Zero-point energy of ¹⁹F₂⁻ from local energies

The ²Σ⁺ state of ¹⁹F₂⁻, not rotating and with electron spin ignored, is modelled in cm⁻¹ on the whole line by

H = −6.406 d²/dx² + V, V = 7230y² + 100y³ + 800y⁴, y = 1 − e⁻ˣ < 1.

Here x = 1.9(r − 1.936) for a bond length r in Å, and the reduced mass 9.4992 u gives the kinetic coefficient K = 6.406. V was fitted to CCSD(T)/def2-TZVPPD energies from 1.78 to 2.49 Å (rms error 2 cm⁻¹ about its unrounded minimum) and made to keep a single well outside that range; the rounded numbers define H.

Enclose the lowest eigenvalue E₀, and test the spectroscopic formulas for ¹⁹F₂⁻ against it. All claims are about this model, not about experiment.

Bounds, including any figure marked "at least", are rounded outwards (lower ones down, upper ones up). Slacks and percentages come from the printed numbers.

Expanding, V = 7230(x² − 0.9862x³ + 0.6732x⁴ + …). Perturbation theory then gives levels Y₀₀ + ωₑ(v + ½) − ωₑxₑ(v + ½)², with ωₑ = 2√(6.406·7230) = 430.42017, ωₑxₑ = 5.21216 and Dunham's constant Y₀₀ = 0.25447.

A Morse curve D(y − η)² has levels (2v + 1)√(KD)(1 − η) − K(v + ½)². With D = 7252 and η = −0.00011, V minus that curve is about −8.775×10⁻⁵ − 1.595y − 22y² + 100y³ + 800y⁴, which is at least −0.2 (lowest at y = 0.098). So

E₀ ≥ √(6.406·7252)·1.00011 − 6.406/4 − 0.2 ≥ 213.75.

For A = d/dx + W(y), H = K A†A + U with U = V − KW² + K(1 − y)dW/dy, so E₀ ≥ min U. A linear W repeats the Morse comparison. A term wy² in W would cancel the 100y³ at w ≈ 0.232, and keeps U bounded below for |w| < √(800/6.406) = 11.2. Take

W = −0.4931 + 33.65y + 0.23y²,
U ≈ 214.004 − 0.02799y − 25.15y² + 0.8415y³ + 799.7y⁴.

U has minima 213.808 at y = −0.126 and 213.805 at y = 0.125, so E₀ ≥ 213.80. That removes 12% of the Morse bound's slack. It is still 0.35 under the best upper bound below, 214.153577. In an uncertified grid solution the discarded K⟨A†A⟩ accounts for 0.0016 cm⁻¹, and the rest is the mean of U above the bound.

From above, take φ = exp(−33.3x − 33.8e⁻ˣ). Integrating by parts, 67.6⟨yⁿ⁺¹⟩ = (1 − n)⟨yⁿ⟩ + n⟨yⁿ⁻¹⟩, so ⟨y⟩ = 0.01479, ⟨y²⟩ = 0.0147928994, ⟨y³⟩ = 0.00021883 and ⟨y⁴⟩ = 0.000650015. The kinetic energy is 6.406·33.3/2, and

E₀ ≤ ⟨H⟩ ≈ 106.659900 + 106.952663 + 0.021883 + 0.520012, at most 214.15446.

The local energy Hφ/φ ≈ 214.92 − 88.47y² + 100y³ + 800y⁴ has variance σ² = 1.0612. Also V ≥ 7300(y + 0.0003)² − 2, which puts E₁ above 632.5. Temple's inequality, E₀ ≥ ⟨H⟩ − σ²/(E₁ − ⟨H⟩), then lowers ⟨H⟩ by 1.0612/(632.5 − 214.15446) ≈ 0.002537, to E₀ ≥ 214.15192.

Now multiply φ by a polynomial F(y). Any positive ψ gives Barta's bound E₀ ≥ min Hψ/ψ, which is the factorization with W = −ψ′/ψ; a linear program chooses F for it. Temple's bound uses the F of lowest energy (Ritz's). Each slack is the distance below 214.153577, relative to the anharmonic shift |E₀ − ωₑ/2| = 1.06.

degree ≤ | Barta | slack | Temple | slack | Ritz (upper) | time
0 | 210.6 | 335% | 214.15192 | 0.16% | 214.15446 | 200 ms
2 | 213.79 | 34% | 214.1521 | 0.14% | 214.15401 | 400 ms
4 | 213.80 | 33% | 214.15347 | 0.010% | 214.153601 | 700 ms
6 | 214.138 | 1.5% | 214.153575 | 0.00019% | 214.153577 | 600 ms
8 | 214.1517 | 0.18% | 214.153576 | 9.4×10⁻⁵% | 214.153577 | 1.7 s

Barta's certificate for degree ≤ 6 is F = 1 − 0.005208y + 0.06108y² − 0.0196y³ − 0.48y⁴ − 0.34y⁵. Its local energy dips to 214.1387 at y = −0.247, 214.1381 at y = −0.020 and 214.1383 at y = 0.179, while φ has an rms width of 0.12 in y. Sturm's theorem shows that neither F nor (H − 214.138)(Fφ)/φ has a root with y ≤ 1.

No Barta bound in the table passes Temple's for φ alone. For ¹⁹F₂⁻ the best enclosure is 214.153576 ≤ E₀ ≤ 214.153577 cm⁻¹. Hence ωₑ/2 = 215.21 is too high by at least 1.0, ωₑ/2 − ωₑxₑ/4 = 213.907 is too low by at least 0.24 and ωₑ/2 − ωₑxₑ/4 + Y₀₀ = 214.16152 is too high by at least 0.0079.

Gaps and ratios use the printed bounds unless stated. Intermediate decimals and uncertified values are each rounded from full precision, but the tested formulas use the printed constants. The final lower bound is the table's at degree 8, and the worked certificates are lower rungs.